The magnetization curve of a spin-½ Heisenberg strip with four sites, one triangle and one pentagon per cell

Each cell n ∈ ℤ has spins aₙ, bₙ, cₙ and dₙ of length ½ (ħ = 1), and

H = H₀ − h Sᶻ_total, with H₀ = Σₙ [aₙ·bₙ + aₙ·dₙ + aₙ·aₙ₊₁ + bₙ·dₙ + cₙ·aₙ₊₁ + dₙ·cₙ₊₁].

Bound M, the ground state's Sᶻ per cell, for h ≥ 0.

Bounds on energies, M and h are rounded outwards (lower ones down, upper ones up). Widths come from the printed bounds.

Let e(h) be the ground-state energy per cell. At h = 1.8, the translates of

K = a₂·b₂ + a₂·d₂ + a₂·a₃ + b₂·d₂ + c₂·a₃ + d₁·c₂ − 1.2 aᶻ₂ − 0.6 aᶻ₃ − 1.8 bᶻ₂ − 1.8 cᶻ₂ − 0.75 dᶻ₁ − 1.05 dᶻ₂

add up to H. The lowest sectors of K begin at −2.944 for total Sᶻ = 0 (20 states), −3.2234 for 1 (15), −3.161 for 2 (6) and −2.1 for 3 (1). So e(1.8) ≥ −3.224.

Below, L ≤ e comes in the same way from clusters of up to ten spins, with the best added operator that cancels between translates. These are separate certificates, which are not printed, and L(1.8) = −2.905 improves on the bound from K. A matrix-product state with ⟨H₀⟩ ≤ ε and magnetization m (both rounded safely) gives e ≤ U = ε − hm, rounded up. Reversing all spins shows that M ≥ 0 for h > 0. A ground state at h is a trial state at h′, so (h′ − h)M ≤ U(h) − L(h′), and the best h′ on each side gives the last column. A cluster certificate proves M = 2 for h > 3.733.

h | ε | m | U | L | proved M
0 | −1.8142 | 0 | −1.8142 | −1.896 | within ±0.31
0.3 | −1.7825 | 0.1975 | −1.8417 | −1.92 | 0 to 0.47
0.6 | −1.7131 | 0.3543 | −1.9256 | −1.996 | 0.04 to 0.66
0.9 | −1.6025 | 0.5 | −2.0525 | −2.123 | 0.22 to 0.92
1.2 | −1.062 | 1 | −2.262 | −2.334 | 0.46 to 1.08
1.5 | −1.062 | 1 | −2.562 | −2.604 | 0.76 to 1.15
1.8 | −1.062 | 1 | −2.862 | −2.905 | 0.88 to 1.53
2.1 | −0.1464 | 1.4855 | −3.2659 | −3.324 | 1.20 to 1.65
2.4 | −0.0239 | 1.54 | −3.7199 | −3.78 | 1.35 to 1.69
2.7 | 0.112 | 1.5933 | −4.1899 | −4.254 | 1.44 to 1.73
3 | 0.2792 | 1.6519 | −4.6765 | −4.749 | 1.50 to 1.79
3.3 | 0.507 | 1.724 | −5.1822 | −5.247 | 1.55 to 1.87
3.6 | 0.8979 | 1.8368 | −5.7145 | −5.745 | 1.62 to 1.96
3.9 | 1.5 | 2 | −6.3 | −6.3 | 2

The trial states stay at m ≈ 1 (1/2 of saturation) from h = 1.2 to 1.8, but with U − L up to 0.072 there, M is held only loosely. The trial state at h = 1.2 has, averaged over n, ⟨aᶻₙ⟩ = 0.056, ⟨bᶻₙ⟩ = 0.440, ⟨cᶻₙ⟩ = 0.374, ⟨dᶻₙ⟩ = 0.130, ⟨aₙ·bₙ⟩ = −0.049, ⟨aₙ·dₙ⟩ = −0.320, ⟨aₙ·aₙ₊₁⟩ = −0.286, ⟨bₙ·dₙ⟩ = −0.065, ⟨cₙ·aₙ₊₁⟩ = −0.160 and ⟨dₙ·cₙ₊₁⟩ = −0.181.

At h = 1.5, the rows 1.2 and 1.8 give (−2.334 + 2.562)/0.3 ≤ M ≤ (−2.562 + 2.905)/0.3. That interval depends on the cluster (a run of sites in the order a₁, b₁, c₁, d₁, a₂, …) as follows. The row d₁…a₃ beats the −3.224 of K on the same cluster, because K has only simple weights and no other added operator.

best of up to three clusters of each length, by the sum of both L | L(1.2) | L(1.8) | M(1.5) | width, as a part of saturation | time
d₁…a₃ | −2.582 | −3.102 | 0 to 1.80 | 90% | 0.1 s
c₁…a₃ | −2.528 | −3.084 | 0.11 to 1.74 | 82% | 0.1 s
b₁…a₃ | −2.472 | −3.067 | 0.30 to 1.69 | 70% | 0.4 s
a₁…a₃ | −2.364 | −2.934 | 0.66 to 1.24 | 29% | 1 s
first table (up to 10 spins) | −2.334 | −2.905 | 0.76 to 1.15 | 20% | 9 s

The rounded table can't prove an exactly flat plateau, but it limits how wide one can be. A state of magnetization M has ⟨H₀⟩ ≥ L + hM for every row of the first table. To be a ground state it must lie at or below every trial energy, which is possible only between the fields listed here for chosen values of M.

M | ⟨H₀⟩ ≥ | lowest h | highest h
0 | −1.896 | 0 | (−1.7131 + 1.896)/0.3543 ≤ 0.52
1 | −1.104 | (−1.104 + 1.6025)/(1 − 0.5) ≥ 0.99 | (−0.1464 + 1.104)/(1.4855 − 1) ≤ 1.98